Certified correlations of the spin-(1, ½) Heisenberg sawtooth chain

Each cell n ∈ ℤ has spins aₙ and bₙ of lengths 1 and ½ (ħ = 1), and

H = Σₙ [aₙ·bₙ + bₙ·aₙ₊₁ + aₙ·aₙ₊₁].

Bound the mean of O = aₙ·aₙ₊₂, averaged over n, in every ground state, and then other correlations.

Bounds, including those on probabilities, are rounded outwards (lower ones down, upper ones up). Widths and probabilities come from the printed bounds.

The spectrum of O runs from −2 to 1. A matrix-product state of bond dimension χ = 48 has energy at most U = −1.6604 per cell. A ground state of H is a trial state for H + tΣₙO, so if that operator's energy is at least L(t), then t⟨O⟩ ≥ L(t) − U.

For t = 0.25, that operator is the sum of the translates of

K = 0.23 a₁·b₁ + 0.42 a₂·b₂ + 0.35 a₃·b₃ + 0.35 b₁·a₂ + 0.42 b₂·a₃ + 0.23 b₃·a₄ + 0.26 a₁·a₂ + 0.48 a₂·a₃ + 0.26 a₃·a₄ + 0.125 a₁·a₃ + 0.125 a₂·a₄.

The lowest sectors of K begin at −1.735 for total spin ½, −1.74004 for 3/2 and −1.521 for 5/2. So ⟨O⟩ ≥ (−1.741 + 1.6604)/0.25 ≥ −0.323.

Averaged over translations, any state's density matrix on the consecutive sites b₁, a₂, b₂, a₃, b₃, a₄, b₄, a₅, b₅ (written b₁…b₅) has equal marginals on its first and last seven spins. Minimizing the energy over all such matrices, at round values of t picked with hindsight from the optimization below, gives:

t | L(t) | ⟨O⟩
−1 | −2.621 | ≤ 0.961
−0.5 | −2.138 | ≤ 0.956
−0.2 | −1.8585 | ≤ 0.991
0.05 | −1.6759 | ≥ −0.310
0.1 | −1.6636 | ≥ −0.032
0.2 | −1.6760 | ≥ −0.078

With t optimized for each side, and shown rounded, the interval closes as follows. Each row rests on separate certificates, which are not printed. At infinite t, H drops out, which leaves a bound on O alone, such as an end of its spectrum. Widths are fractions of the operator's spectral range.

best cluster tried of each length, by L(0) | L(0) | best t (lower, upper) | ⟨O⟩ | width | time
a₁…a₃ | −1.762 | 0.1545, −∞ | −0.888 to 1 | 63% | 0.09 s
a₁…b₃ | −1.749 | 0.157, −∞ | −0.531 to 1 | 51% | 0.1 s
a₁…a₄ | −1.723 | 0.1585, −∞ | −0.191 to 1 | 40% | 0.3 s
a₁…b₄ | −1.723 | 0.143, −1.14 | −0.089 to 0.989 | 36% | 0.7 s
b₁…b₅ | −1.703 | 0.1148, −0.535 | −0.026 to 0.954 | 33% | 3 s

Without any U, b₁…b₅ allows −2 to 1; with U = −1.12499 (χ = 1), −1.426 to 1; with U = −1.506 (χ = 2), −0.679 to 1; with U = −1.616 (χ = 4), −0.297 to 0.997; with U = −1.639 (χ = 8), −0.181 to 0.982.

The same method bounds other means. The last two columns, from the density matrix that gives L(0) and from the trial state, are uncertified.

operator | spectral range | proved on b₁…b₅ | width | at L(0) | trial state
aₙ·bₙ | 1.5 | −0.997 to 0.392 | 93% | −0.259 | −0.299
aₙ·aₙ₊₁ | 3 | −1.401 to −0.760 | 21% | −1.185 | −1.063
bₙ·bₙ₊₁ | 1 | −0.333 to 0.237 | 57% | −0.007 | −0.072
aₙ·bₙ₊₁ | 1.5 | −0.376 to 0.433 | 54% | 0.136 | 0.201
aₙ·aₙ₊₂ | 3 | −0.026 to 0.954 | 33% | 0.620 | 0.345
bₙ·bₙ₊₂ | 1 | −0.463 to 0.234 | 70% | −0.290 | −0.090
aₙ·bₙ₊₂ | 1.5 | −0.493 to 0.375 | 58% | 0.014 | −0.111
aₙ·aₙ₊₃ | 3 | −1.382 to 0.461 | 61% | −1.000 | −0.143
bₙ·bₙ₊₃ | 1 | −0.470 to 0.245 | 72% | −0.022 | 0.023

These averages over n have consequences. The spins aₙ and bₙ add up to ½ with mean probability 7.2 to 99.8%. The signs of ⟨aₙ·bₙ⟩, ⟨bₙ·bₙ₊₁⟩, ⟨aₙ·bₙ₊₁⟩, ⟨aₙ·aₙ₊₂⟩, ⟨bₙ·bₙ₊₂⟩, ⟨aₙ·bₙ₊₂⟩, ⟨aₙ·aₙ₊₃⟩ and ⟨bₙ·bₙ₊₃⟩ stay open.